Is there a gap in a qutrit chain with the moves 01 ↔ 02 and 10 ↔ 20?

Each site of an infinite chain has the states |0⟩, |1⟩, |2⟩, and H = Σhᵢ, where hᵢ acts on 2 consecutive sites as P₁ + P₂ + P₃, with orthogonal projectors on
P₁: |01⟩ + 2|02⟩
P₂: |10⟩ − |20⟩
P₃: the span of |11⟩, |12⟩, |22⟩
Bound Δ, the infimum of the positive spectrum over all finite defects and domain walls between zero-energy states.

All bounds are rounded outwards (lower ones down, upper ones up). The percentage width comes from the printed bounds, as does the percentage after “at least”, which is rounded down.

The moves conserve the count N(1) + N(2). Up to period 3, the repeating pattern on which no term acts is 0.

Upper bounds. H maps a finite defect in such patterns only to other shapes and positions of it, and any positive level among these is at least Δ. A search of hundreds of defects for low levels gave these examples:
- …000 101 000…, …000 201 000…, …000 102 000… and …000 202 000… form a closed class, which stays in place. On it 10H = [[14,−1,−1,0], [−1,20,0,−1], [−1,0,20,−1], [0,−1,−1,26]]. Here the lowest level is (10 − √10)/5 ≤ 1.368.
- …000 11 000…, …000 21 000…, …000 12 000… and …000 22 000… form a closed class, which stays in place. On it 10H = [[17,4,−5,0], [4,13,0,−5], [−5,0,17,4], [0,−5,4,23]]. Here the lowest level is at most 0.7608, a root of 10x³ − 50x² + 73x − 31.
- …000 1 000… and …000 2 000… form a closed class, which stays in place. On it 10H = [[7,−1], [−1,13]]. Here the lowest level is (10 − √10)/10 ≤ 0.683773.

On 3 sites, h₁+h₂ splits the strings on which it acts into connected classes:
001 002 (and 1 more with this spectrum): [[1,2], [2,4]]/5, eigenvalues 0, 1
010 020: [[7,−1], [−1,13]]/10, characteristic polynomial 10x² − 20x + 9, eigenvalues (10 − √10)/10, (10 + √10)/10
011 021: [[6,2], [2,4]]/5, characteristic polynomial 5x² − 10x + 4, eigenvalues (5 − √5)/5, (5 + √5)/5
012 022 (and 1 more with this spectrum): [[6,2], [2,9]]/5, eigenvalues 1, 2
101 102 201 202: [[7,4,−5,0], [4,13,0,−5], [−5,0,7,4], [0,−5,4,13]]/10, eigenvalues 0, 1 (×2), 2
111 (and 3 more with this spectrum): 2
121 (and 3 more with this spectrum): 1
210 220: [[1,−1], [−1,3]]/2, characteristic polynomial 2x² − 4x + 1, eigenvalues (2 − √2)/2, (2 + √2)/2

A short certificate, checked exactly, is M = 0.25{h₁,h₂} + 0.75{h₂,h₃} + {h₁,h₃} + ΣᵢΣ_P aᵢ(P) Pᵢ ≥ 0, where h = ΣP:
projector | a₁, a₂, a₃ | 1 − Σa
P₁ | 0.03, 0.44, 0.01 | 0.52
P₂ | 0.01, 0.33, 0.14 | 0.52
P₃ | 0.1, 0.1, 0.28 | 0.52
The anticommutators have total weight 1 at each distance up to 2, as in H², and farther terms commute and have products ≥ 0. So the translates of M add up to at most H² − 0.52H, and Δ ≥ 0.52. On the tightest classes of connected states on which a term acts, M is
0001 0002 (and 1 more with this spectrum): [[1,2], [2,4]]/500, eigenvalues 0, 1/100
0010 0020: [[8,31], [31,722]]/1000, eigenvalues 0.00666, 0.723
0011 0021: [[167,119], [119,88]]/250, characteristic polynomial 12500x² − 12750x + 107, eigenvalues 0.00846, 1.01
0100 0200: [[121,−178], [−178,289]]/1000, eigenvalues 0.00818, 0.402
0101 0102 0201 0202: [[353,464,−168,20], [464,1049,20,−138], [−168,20,761,944], [20,−138,944,2177]]/1000, eigenvalues 0.00818, 0.402, 1.27, 2.66
0110 0120 0210 0220: [[1226,−1020,512,−400], [−1020,1226,−400,612], [512,−400,894,−1245], [−400,612,−1245,2144]]/1000, eigenvalues 0.00585, 0.305, 1.59, 3.59
1010 1020 2010 2020: [[563,−369,−555,400], [−369,1427,400,−705], [−555,400,563,−369], [400,−705,−369,1427]]/1000, eigenvalues 0.00666, 0.704, 0.723, 2.55
1011 1021 2011 2021: [[1723,576,−1055,−100], [576,557,−100,−205], [−1055,−100,1723,576], [−100,−205,576,557]]/1000, eigenvalues 0.00846, 0.556, 1.01, 2.98
2100 2200: [[33,−58], [−58,103]]/200, characteristic polynomial 8000x² − 5440x + 7, eigenvalues 0.00129, 0.679
2101 2102 2201 2202: [[317,304,−440,−300], [304,773,−300,−890], [−440,−300,1067,1104], [−300,−890,1104,2723]]/1000, eigenvalues 0.00129, 0.531, 0.679, 3.67

Lower bounds. Let εₘ be the least nonzero level of m consecutive terms with open ends. Terms more than 1 apart commute, so their products are ≥ 0, and ‖h‖ ≤ 1. Squaring the block and adding its translates, as Knabe did, then gives Δ ≥ (mεₘ − 1)/(m − 1). Gosset and Mozgunov's weights j(m + 1 − j) on the terms give (ε₇ − 1/12) at m = 7. More flexibly, a semidefinite program makes Σᵢⱼhᵢhⱼ/(m − |i − j|) − γΣhᵢ/m + Y⊗1 − 1⊗Y ≥ 0 on the block, where Y acts on the excited states of m − 1 terms, within each class of strings that they connect. Over all translates Y cancels and only distant products are missing, so H² ≥ γH and Δ ≥ γ.
m | largest matrix | εₘ ≥ | in the class of | Knabe | Gosset–Mozgunov | unknowns in Y | γ | seconds
2 | 4 | 0.2928 | 210 | none | none | 5 | 0.586 | 0.05
3 | 4 | 0.2928 | 2100 | none | none | 31 | 0.683772 | 0.1
4 | 8 | 0.2928 | 21000 | 0.0570 | 0.110 | – | not run | 0.06
5 | 16 | 0.2928 | 210000 | 0.116 | 0.164 | – | not run | 0.2
6 | 16 | 0.2928 | 2100000 | 0.151 | 0.192 | – | not run | 0.4
7 | 32 | 0.2928 | 21000000 | 0.174 | 0.209 | – | not run | 0.9

What mattered at m = 3. Each version of that inequality is limited by a worst block state (uncertified), whose products at distance 0, 1, … add up to about the best γ, in units of its energy. With Y = 0 it has 50, 50, ≈0% of its energy on successive terms (averaged over degenerate states), whereas Y forces equal shares.
version | % of its energy in the leading parts of h | products by distance | γ
Y = 0 | P₂: 50, P₃: 50 | 1.000, −1.061, ≈0 | none
no products beyond distance 1 | P₃: 47, P₁: 35, P₂: 18 | 1.000, −0.404 | 0.596
full | P₁: 50, P₂: 50 | 1.000, −0.316, ≈0 | 0.683772

So 0.683772 ≤ Δ ≤ 0.683773, a width of under 0.001% of the upper bound. The level ε₇ ≤ 0.2929, with 50, 50, ≈0, ≈0, ≈0, ≈0, ≈0% of its energy on successive terms (averaged over its degenerate states), lies at least 57% below Δ: the ends put it inside the bulk gap.